The spin of six strongly repelling electrons on a seven-site cluster with 18 bonds

The seven sites have one orbital each, and the 18 bonds are 1–2–…–7, 1–3, 1–4, 1–5, 1–6, 1–7, 2–5, 2–6, 3–5, 3–6, 3–7, 4–7 and 5–7. The Hamiltonian is H = −t Σ hᵢⱼ + U Σ nᵢ↑nᵢ↓, where hᵢⱼ = Σσ (c†ᵢσ cⱼσ + h.c.) hops along a bond. Here t = 1, so energies are in units of t.

This finite Hubbard model holds six electrons, and E(S) is its lowest energy with total spin S. Which spin does the ground state have at large U, and from which U on can that be proved?

Each U that suffices for the proof is rounded up, as are bounds marked ≤. Ratios come from the printed numbers.

The one-electron levels are −5.2434, −0.6180, 0.4179, 1 (twice), 1.6180 and 1.8255. The fully polarized state fills the lowest six, for an energy of −1.8255 at any U. There is one hole, and the product of the matrix elements −t is negative around the loop through sites 1, 2 and 3, so Nagaoka's sign condition fails. Let T be the hopping, P project on states with no doubly occupied site, and Q = 1 − P. At U = ∞ only PTP is left.

S | multiplets in P | in Q | lowest of T | lowest of PTP
0 | 35 | 455 | −10.8870 | −2.7763
1 | 63 | 525 | −10.3049 | −2.7396
2 | 35 | 105 | −8.6869 | −2.6247
3 | 7 | 0 | −1.8255 | −1.8255

The singlet wins at U = ∞, and since that state feels no repulsion, its energy E* ≈ −2.7763 is an upper bound at every U. For another spin, let γ be the height of PTP above E*, and κ the depth of T below E*, so that Q(H − E*)Q ≥ U − κ. With B = QTP, the Schur complement shows that this spin lies above E* once U > κ + ‖B(PTP − E*)⁻¹B†‖, and more crudely once U > κ + ‖B‖²/γ. For S = 1 the crude value is about 7.5286 + 28.00/0.0367. Keeping all of QHQ gives the exact U at which the spin passes E*. Each value is rounded up and verified (0.2 s in all), and covers every larger U. S = 3 has no states in Q, and stays above E*.

S | κ | γ | ‖B‖² | U that suffices: crude | with the resolvent | with all of QHQ
1 | 7.5286 | 0.0367 | 28.00 | 771 | 698 | 689
2 | 5.9106 | 0.1516 | 20.00 | 138 | 130 | 123

So the ground state is a singlet for every U ≥ 689. The crude test asks for 1.12 times that, and the resolvent for 1.01 times. The singlet's own energy is lower at finite U, and an upper bound found at one U holds for all smaller U. Using it in place of E* extends the proof a step at a time.

from U | E(0) ≤ | first other spin to reach it | proved down to U
689 | −2.8185 | 1 | 321
321 | −2.8667 | 1 | 199
199 | −2.9218 | 1 | 139
139 | −2.9840 | 1 | 103
103 | −3.0557 | 1 | 79.2
79.2 | −3.1382 | 1 | 62.6
62.6 | −3.2319 | 1 | 50.5
50.5 | −3.3376 | 1 | 41.4

Together these prove S = 0 for all U ≥ 41.4, where we stop. Uncertified values of E(S) − E*, for the spins that depend on U, are:

U | S = 0 | S = 1 | S = 2
10 | −2.368 | −2.174 | −1.661
20 | −1.337 | −1.162 | −0.773
50 | −0.567 | −0.460 | −0.220
100 | −0.288 | −0.214 | −0.035
200 | −0.145 | −0.089 | 0.058
500 | −0.058 | −0.014 | 0.114
1000 | −0.029 | 0.011 | 0.133

Other electron numbers N < 7 go the same way.

N | E* | other S | κ | γ | ‖B‖² | U with the resolvent | with all of QHQ
2 | −8.6670 (S = 0) | 1 | −2.8056 | 2.8056 | 0.00 | 0 | 0
3 | −8.3746 (S = 1/2) | 3/2 | −2.9311 | 2.9311 | 0.00 | 0 | 0
4 | −7.1142 (S = 0) | 1 | 3.5727 | 0.0764 | 25.12 | 329 | 321
4 | the same | 2 | −2.6707 | 2.6707 | 0.00 | 0 | 0
5 | −4.9816 (S = 1/2) | 3/2 | 4.7053 | 0.0678 | 24.00 | 340 | 333
5 | the same | 5/2 | −1.5381 | 1.5381 | 0.00 | 0 | 0